Lehmann's bounds on three ¹Σ⁺ levels of He₂H₂⁴⁺ (line with spacings R, 2R and R, R = 1.5 bohr)

Two electrons move in the continuum around fixed nuclei: He(1), He(2), H(1) and H(2) lie on a line in that order, with spacings R, 2R and R, where R = 1.5. In atomic units Ĥ = h₁ + h₂ + 1/r₁₂, with h = −∇²/2 − 2/r_He(1) − 2/r_He(2) − 1/r_H(1) − 1/r_H(2). Energies omit the nuclear repulsion, 1/1.5 + 4/1.5 + 2/3 + 2·2/4.5 + 2/6 ≈ 5.222. The point group is C∞v, of whose rotations about the z axis only multiples of 45° are used to sort the states. In the sector ¹Σ⁺ (totally symmetric), the levels are E₀ ≤ E₁ ≤ …, with each multiplet counted once. Enclose the lowest few together.

Energy bounds are rounded outwards (lower ones and ρ down, upper ones up), and certified gaps are rounded up. Heights above E₀ and their percentages come from the printed bounds.

The states of h below −1.04 are counted by the eigenvalues above 1 of its Birman–Schwinger kernel. Expanding that in 1540 Sturmians, with a bound on the rest, shows that eigenvalue number 19 is at most 0.96, so there are only 18: 8×σ + 4×π + δ. Gaussian orbitals |i⟩ approximate those, and 5×σ + 2×π more allow for correlation. Bounds on their residuals prove h ≥ Σ eᵢ|i⟩⟨i| − 1.04(1 − P), where P projects on all 27. These are the main ones used below, with their radius about the centre of charge, their mean inverse distance from each kind of centre (which shows where they sit) and their e:

orbital | √⟨r²⟩ | ⟨1/r_He(1)⟩ | ⟨1/r_He(2)⟩ | ⟨1/r_H(1)⟩ | ⟨1/r_H(2)⟩ | e
1σ | 1.67 | 1.25 | 1.52 | 0.28 | 0.20 | −4.118
2σ | 1.97 | 1.54 | 1.29 | 0.28 | 0.19 | −3.282
3σ | 2.70 | 0.24 | 0.36 | 1.10 | 0.73 | −2.251
4σ | 2.7 | 0.36 | 0.56 | 0.49 | 0.56 | −1.794
5σ | 3.0 | 0.53 | 0.46 | 0.35 | 0.36 | −1.575

Without repulsion a configuration has its bare energy, the sum of its e. A state with an electron outside P is only known to lie above −4.118 − 1.04 = −5.158, a ceiling on every bound from these orbitals. Bazley's projection restores part of the repulsion: by Cauchy–Schwarz, 1/r₁₂ is at least the operator that is (Q r₁₂ Q)⁻¹ on a set Q of configurations and 0 elsewhere, so that replacement lowers every level.

Alone in Q, a configuration is lifted by 1/⟨r₁₂⟩, which is less than its true ⟨1/r₁₂⟩, while the others stay at their bare energies. The lowest few are:

sector | configuration | bare | ⟨r₁₂⟩ | bare + 1/⟨r₁₂⟩ | ⟨1/r₁₂⟩
¹Σ⁺ | (1σ)² | −4.118 − 4.118 = −8.236 | 1.242 | −7.43 | 1.07
¹Σ⁺ | 1σ 2σ | −4.118 − 3.282 = −7.400 | 1.041 | −6.44 | 1.31
¹Σ⁺ | (2σ)² | −3.282 − 3.282 = −6.564 | 1.487 | −5.89 | 0.993
¹Σ⁺ | 1σ 3σ | −4.118 − 2.251 = −6.369 | 3.852 | −6.11 | 0.305
¹Σ⁺ | 1σ 4σ | −4.118 − 1.794 = −5.912 | 3.144 | −5.59 | 0.482
¹Σ⁺ | 1σ 5σ | −4.118 − 1.575 = −5.693 | 2.881 | −5.35 | 0.476
¹Σ⁺ | 2σ 3σ | −3.282 − 2.251 = −5.533 | 4.040 | −5.29 | 0.298

That projection supplies a ρ ≤ Eₙ. Take the lowest n Ritz functions ψ of K correlated Gaussians, with upper bounds λ and residuals r = (Ĥ − λ)ψ. If their matrix of (Ĥ − x)(Ĥ − ρ) has k negative eigenvalues, then at least k levels lie between x and ρ, so Eₙ₋ₖ > x. That is Lehmann's bound. Even with half its kinetic energy, h is certified to stay above −7.1. So with T the electrons' kinetic energy and any s > 0, Ĥ + c ≥ (T + s)/2 for c = 14.2 + s/2. Dividing the product by Ĥ + c gives a weighted bound, in which (ρ + c)μ takes the place of ‖r‖² when x is near λ, for a certified μ ≥ 2⟨r|(T + s)⁻¹|r⟩. For comparison, "one by one" estimates the gap from applying that to single functions from the top down, each taking as its ρ the better of the result for the level above and Bazley's bound on it.

¹Σ⁺ has 13·14/2 (σ⊗σ) + 6·7/2 (π⊗π) + 1·2/2 (δ⊗δ) = 113 configurations. With Q made from the lowest orbitals:

orbitals | size of Q | E₀ ≥ | E₁ ≥ | E₂ ≥ | E₃ ≥
1 | 1 | −7.431 | −7.400 | −6.564 | −6.369
2 | 3 | −7.399 | −6.435 | −6.369 | −5.912
3 | 6 | −7.398 | −6.434 | −6.100 | −5.912
5 | 7 | −7.392 | −6.434 | −6.100 | −5.912
7 | 16 | −7.376 | −6.423 | −6.091 | −5.797
11 | 31 | −7.371 | −6.403 | −6.091 | −5.780
18 | 47 | −7.366 | −6.397 | −6.089 | −5.776
22 | 71 | −7.351 | −6.366 | −6.089 | −5.749
27 | 113 | −7.324 | −6.322 | −6.084 | −5.713

Take n = 3, ρ = −5.713, s = 5 and c = 16.7. In brackets is each Ritz value's gap to its weighted lower bound, with both rounded outwards:

K | λ₀ | λ₁ | λ₂ | seconds
12 | −7.193 (2.671) | −6.134 (2.993) | −5.964 (2.271) | 0.7
24 | −7.262 (0.584) | −6.212 (1.343) | −6.025 (1.045) | 1.3
48 | −7.278 (0.071) | −6.234 (0.327) | −6.063 (0.419) | 2.9
96 | −7.2823 (0.0097) | −6.239 (0.041) | −6.070 (0.086) | 8.6
192 | −7.2828 (0.0011) | −6.2402 (0.0044) | −6.072 (0.011) | 31
384 | −7.282889 (0.000089) | −6.24037 (0.00045) | −6.0721 (0.0012) | 130

At K = 384, the certified gaps compare with the estimates from the matrix's diagonal alone:

level | ‖r‖²/(ρ − λ) | unweighted gap | μ(ρ + c)/(ρ − λ) | weighted gap | one by one
E₀ | 0.172/1.569889 ≈ 0.11 | 0.12 | 1.26×10⁻⁵·10.987/1.569889 ≈ 8.8×10⁻⁵ | 0.000089 | 0.00013
E₁ | 0.183/0.52737 ≈ 0.35 | 0.37 | 2.12×10⁻⁵·10.987/0.52737 ≈ 0.00044 | 0.00045 | 0.0013
E₂ | 0.192/0.3591 ≈ 0.53 | 0.52 | 3.65×10⁻⁵·10.987/0.3591 ≈ 0.0011 | 0.0012 | 0.0011

level | leading configurations (uncertified) | best enclosure | height above E₀
E₀ | (1σ)² 94% | [−7.282978, −7.282889] | —
E₁ | 1σ 2σ 83%, 1σ 3σ 12% | [−6.24082, −6.24037] | [1.042069, 1.042608] (±0.026%)
E₂ | 1σ 3σ 83%, 1σ 2σ 10% | [−6.0733, −6.0721] | [1.209589, 1.210878] (±0.053%)